Gap of a valence-bond solid of spins 3, 5/2 and 7/2

An infinite chain repeats the sites A, B, C, of spins 3, 5/2, 7/2. H = Σhᵢ has P(9/2) + 2P(11/2) on AB, P(4) + P(5) + 2P(6) on BC and 3P(7/2) + P(9/2) + P(11/2) + 3P(13/2) on CA, where P(J) projects two neighbours on total spin J. Bound the bulk gap Δ.

All bounds are rounded outwards (lower ones down, upper ones up). The percentage width comes from the printed bounds, as does the percentage after “at least”, which is rounded down.

The ground state Ω has n = 2, 3, 4 spin-½ singlets on AB, BC, CA, which caps J at 7/2, 3, 5/2, and is unique by the AKLT argument. With x = Sᵢ·Sᵢ₊₁:
AB: J = 1/2, 3/2, 5/2, 7/2, 9/2, 11/2 has x = −10, −17/2, −6, −5/2, 2, 15/2, so h = −(x + 10)(2x + 17)(x + 6)(2x + 5)(38x − 351)/4989600
BC: J = 1, 2, 3, 4, 5, 6 has x = −45/4, −37/4, −25/4, −9/4, 11/4, 35/4
CA: J = 1/2, 3/2, 5/2, 7/2, 9/2, 11/2, 13/2 has x = −27/2, −12, −19/2, −6, −3/2, 4, 21/2, so h = −(2x + 27)(x + 12)(2x + 19)(202x³ − 2725x² + 5508x + 6300)/35380800

Upper bounds. The single mode ΣuᵢSᵢᶻΩ is orthogonal to Ω. Sᵢᶻ raises a bond's total spin J by at most 1, so the bond costs K|uᵢ − uᵢ₊₁|², with K the product of the top J's probability, the mean squared matrix element and the first penalty. Correlations are ⟨SᵢᶻSⱼᶻ⟩ = (Sᵢ+1)(Sⱼ+1)/3 times −n/(n+2) for each bond between.
bond | J: probability | squared element | K | −n/(n+2)
AB | 1/2: 1/5, 3/2: 8/25, 5/2: 54/175, 7/2: 6/35 | 7/2 → 9/2: 55/54 | 11/63 | −1/2
BC | 1: 2/5, 2: 2/5, 3: 1/5 | 3 → 4: 165/112 | 33/112 | −3/5
CA | 1/2: 5/14, 3/2: 3/7, 5/2: 3/14 | 5/2 → 7/2: 44/21 | 66/49 | −2/3
For uᵢ = (−1)ⁱ a cell has energy 12815/1764 and squared norm 115/2, so Δ ≤ 0.127. Multiplying uᵢ by 1, 4, 0 on A, B, C changes these to 4598/441 and 128, so Δ ≤ 0.0815. Optimizing a plane wave that alters Ω's matrix-product tensors on 1, 2 sites (35, 211 parameters, 0.2 s) gives Δ ≤ 0.0815, 0.0540 at a phase per cell of π. On 1 site, waves with Sᶻ = 0, 1, 2 give 0.0815, 0.0815, 0.226.

On three sites the penalized spins of the two bonds overlap by 6j symbols. The lowest sectors of h₁ + h₂ with several states in which both bonds can be penalized:
sites | total spin | bond spins | overlaps | least nonzero level
ABC | 3 | 9/2,11/2 × 4,5,6 | [[74√3/231,43√22/924,√910/924], [√195/77,√1430/924,√14/924]] | 0.3818
ABC | 4 | 9/2,11/2 × 4,5,6 | [[6√65/77,109√110/2772,5√70/396], [5√273/231,5√462/924,√6/132]] | 0.1659
ABC | 5 | 9/2,11/2 × 4,5,6 | [[29√210/924,√385/33,5√10/66], [5√6/22,5√11/66,√14/66]] | 0.03949
ABC | 6 | 9/2,11/2 × 4,5,6 | [[−√6/132,3√22/22,√210/33], [2√15/11,2√55/33,√21/33]] | 26136E⁴ − 182952E³ + 437307E² − 407607E + 116116 = 0, E = 0.5043
BCA | 1 | 4 × 7/2 | [[√5/7]] | 6/7
BCA | 2 | 4,5 × 7/2,9/2 | [[17√15/105,√30/21], [8√10/105,√5/42]] | 86436E⁴ − 518616E³ + 914095E² − 605836E + 124146 = 0, E = 0.3739
BCA | 3 | 4,5,6 × 7/2,9/2,11/2 | [[13√330/462,74√3/231,√195/77], [5√5/21,43√22/924,√1430/924], [√1001/231,√910/924,√14/924]] | 0.06014
BCA | 4 | 4,5,6 × 7/2,9/2,11/2,13/2 | [[−43√30/2310,179√15/1155,17√105/385,√42/66], [47√2145/3465,101√4290/13860,167√30030/180180,√3003/2574], [√1365/99,√2730/396,7√390/5148,√39/2574]] | 0.5050
CAB | 2 | 7/2,9/2 × 9/2,11/2 | [[47√22/462,√(8/693)], [10√11/231,√77/462]] | 0.6441
CAB | 3 | 7/2,9/2,11/2 × 9/2,11/2 | [[2√110/33,4√286/231], [85/231,5√65/462], [5√65/462,1/77]] | 0.2749
CAB | 4 | 7/2,9/2,11/2,13/2 × 9/2,11/2 | [[38√78/693,4√910/231], [65√39/693,5√455/462], [277√273/18018,√65/143], [√2730/1287,√26/858]] | 0.05509
CAB | 5 | 7/2,9/2,11/2,13/2 × 9/2,11/2 | [[−√182/462,2√130/33], [20/33,5√35/66], [31√182/858,2√130/143], [√390/143,√546/858]] | 0.7142
Over all sectors, listed or not, the nonzero levels are at least 0.0394 on ABC; 0.0601 on BCA; 0.055 on CAB. As H² ≥ Σ(hᵢ + hᵢ₊₁)² − Σhᵢ², and h² is at most its largest weight times h, H² ≥ γH holds with γ, set by CA, equal to 0.0601 + 0.055 − 3, which is not positive.

Lower bounds. Let εₘ be the least nonzero level of m consecutive terms with open ends. Terms more than 1 apart commute, so their products are ≥ 0, and ‖h‖ ≤ 3. Squaring the block and adding its translates, as Knabe did, then gives Δ ≥ (mεₘ − 3)/(m − 1), which no length below makes positive. More flexibly, a semidefinite program makes Σᵢⱼhᵢhⱼ/(m − |i − j|) − γΣhᵢ/m + Y⊗1 − 1⊗Y ≥ 0 on the block, where Y acts on the excited states of m − 1 terms, within each total spin. Over all translates Y cancels and only distant products are missing, so H² ≥ γH and Δ ≥ γ.
m | largest matrix | εₘ ≥ | its total spin and sites | unknowns in Y | γ | seconds
2 | 6 | 0.0394 | 5, ABC | 9 | fails (≈ −1.2) | 0.08
3 | 34 | 0.0434 | 2, ABCA | 252 | fails (≈ −0.15) | 0.6
4 | 198 | 0.0481 | 9/2, ABCAB | 8119 | 0.0184 | 119

What mattered at m = 4. Each version of that inequality is limited by a worst block state (uncertified), whose products at distance 0, 1, … add up to about the best γ, in units of its energy. With Y = 0 it has 33, 32, 34, 1% of its energy on successive terms, whereas Y forces equal shares, on average over where the block starts.
version | % of its energy in the leading parts of h | products by distance | γ
Y = 0 | CA(7/2): 31, AB(9/2): 28, BC(4): 23, BC(5): 10, the rest: 8 | 1.679, −2.149, 0.142, 0.014 | none
no products beyond distance 1 | AB(9/2): 24, BC(4): 22, CA(9/2): 16, CA(7/2): 15, the rest: 23 | 1.395, −1.802 | none
full | BC(4): 33, AB(9/2): 32, CA(7/2): 14, BC(5): 8, the rest: 13 | 1.3237, −1.5294, 0.2134, 0.0108 | 0.0184

So 0.0184 ≤ Δ ≤ 0.0540, a width of 66% of the upper bound. The bound from the best explicit u above is too high by at least 50%.